Rydberg blockade on a 13-site patch of the maple-leaf lattice, at detuning Δ = 6

13 atoms sit on a triangular grid of spacing 1 (dots are empty):
   .   .   .   1
 .   2   .   3   4
   5   6   7   8
 9  10  11  12   .
  13   .   .   .
A radius of 1.3 blockades 23 pairs: 1–3, 1–4, 2–5, 2–6, 3–4, 3–7, 3–8, 4–8, 5–6, 5–9, 5–10, 6–7, 6–10, 6–11, 7–8, 7–11, 7–12, 8–12, 9–10, 9–13, 10–11, 10–13, 11–12. No such pair may be doubly excited. In units of half the Rabi frequency, H = −Σ σˣᵢ − Δk on the allowed configurations, where k counts excited atoms and Δ = 6. Bound the lowest energy E₀.

Bounds, including those on Hψ/ψ, ⟨k⟩ and the cliques' levels, are rounded outwards (lower ones down, upper ones up). Widths come from the printed bounds.

Keeping the blockade only inside the cliques {1}, {2,5,6}, {3,4,8}, {7,11,12}, {9,10,13} enlarges the space, which can only lower the energy. Each clique is then a superatom whose drive grows as √size, with lowest level −(6 + √(36 + 4×3))/2 > −6.465 and −(6 + √(36 + 4×1))/2 > −6.163, so E₀ ≥ −4×6.465 − 6.163 = −32.023.

Off-diagonal elements are ≤ 0, so E₀ ≥ min Hψ/ψ for any ψ > 0 (Barta). The N(k) configurations with k excitations leave at most F(k) atoms free to be excited. Take ψ = 2.4ᵏ. Then Hψ/ψ (last column) is lowest for an excited set that leaves the most free:
k | N | such a set | its free atoms | F | −k/2.4 − 6k − 2.4F ≥
0 | 1 | {} | {1…13} | 13 | −31.2
1 | 13 | {1} | {2,5…13} | 10 | −30.42
2 | 55 | {1,2} | {7…13} | 7 | −29.64
3 | 88 | {1,2,8} | {9,10,11,13} | 4 | −28.85
4 | 48 | {1,2,8,11} | {9,13} | 2 | −30.47
5 | 3 | {1,2,8,9,11} | {} | 0 | −32.09
So this ψ gives E₀ ≥ −32.09. From above, ψ = 18ᵏ weights the rows by N×324ᵏ, mostly k = 4 (4.70%) and k = 5 (95.27%). The unrounded weights give ⟨k⟩ ≥ 4.952, so E₀ ≤ −(6 + 2/18)⟨k⟩ ≤ −30.26.

Now let ψ be any function of k. Barta gives E₀ ≥ −31.59 if every ratio r(k) = ψ(k+1)/ψ(k) has F(k)r(k) ≤ 31.59 − 6k − k/r(k−1). Rounding each down:
  r(0) = 31.59/13 → 2.43
  r(1) = (31.59 − 6 − 1/2.43)/10 → 2.517
  r(2) = (31.59 − 12 − 2/2.517)/7 → 2.685
  r(3) = (31.59 − 18 − 3/2.685)/4 → 3.118
  r(4) = (31.59 − 24 − 4/3.118)/2 → 3.153
and finally 31.59 − 30 − 5/3.153 ≈ 0.0042 ≥ 0. This is a tridiagonal eigenproblem with squared off-diagonals (k+1)F(k) = 13, 20, 21, 16, 10. Rayleigh's upper bound replaces F(k) by its mean (k+1)N(k+1)/N(k), giving 13, 2²×55/13 ≈ 16.9, 3²×88/55 ≈ 14.4, 4²×48/88 ≈ 8.73, 5²×3/48 ≈ 1.56.

Or each excited atom brings its own factor:
atoms | neighbours | factor | true occupation ≈
1 | 1: {3,4} | 5.32 | 0.97
2 | 2: {5,6} | 3.16 | 0.72
13 | 13: {9,10} | 3.16 | 0.72
4 | 4: {1,3,8} | 0.44 | <0.0001
9 | 9: {5,10,13} | 3.16 | 0.24
12 | 12: {7,8,11} | 0.44 | <0.0001
3 | 3: {1,4,7,8} | 0.44 | <0.0001
5 | 5: {2,6,9,10} | 3.16 | 0.24
8 | 8: {3,4,7,12} | 5.32 | 0.97
11 | 11: {6,7,10,12} | 5.32 | 0.97
6 | 6: {2,5,7,10,11} | 0.44 | <0.0001
7 | 7: {3,6,8,11,12} | 0.44 | <0.0001
10 | 10: {5,6,9,11,13} | 0.44 | <0.0001
Of the 208 configurations, none is worse than the first of these three:
  none excited, all free: −3×5.32 − 4×3.16 − 6×0.44 ≥ −31.240
  {1} excited, {2,5…13} free: −6 − 1/5.32 − 4×3.16 − 4×0.44 − 2×5.32 ≥ −31.228
  {1,8} excited, {2,5,6,9,10,11,13} free: −12 − 2/5.32 − 4×3.16 − 2×0.44 − 5.32 ≥ −31.216
So E₀ ≥ −31.240, against −32.09 with one factor.

Barta's and Rayleigh's bounds, each optimized separately, with parameters counted after symmetry and widths relative to the 1.0321 that driving provably gains below −30:
  ψ(k), from the two tridiagonal eigenvalues (5 parameters): [−31.5865, −30.2829], 126%
  a factor per excited atom (13 parameters): [−31.1976, −31.0148], 18%
  × a function of k (17 parameters): [−31.1287, −31.0149], 11%
  × a factor per free atom (27 parameters, 0.2 s): [−31.0369, −31.0316], 0.51%
  × pair factors at distance 2 in the blockade graph (43 parameters, 0.5 s): [−31.0365, −31.0316], 0.47%
  eigenvector (all 208 configurations): [−31.0322, −31.0321]

Eigenvectors also give E₀ ≥ −29.8239 at Δ = 5.75 and −32.2434 at 6.25. By concavity in Δ, the ground state's ⟨k⟩ lies between 4(31.0321 − 29.8239) = 4.8328 and 4(32.2434 − 31.0321) = 4.8452. So a measurement finds one of the 3 maximum independent sets with probability ≥ ⟨k⟩ − 4 ≥ 0.8328 (numerically 0.85).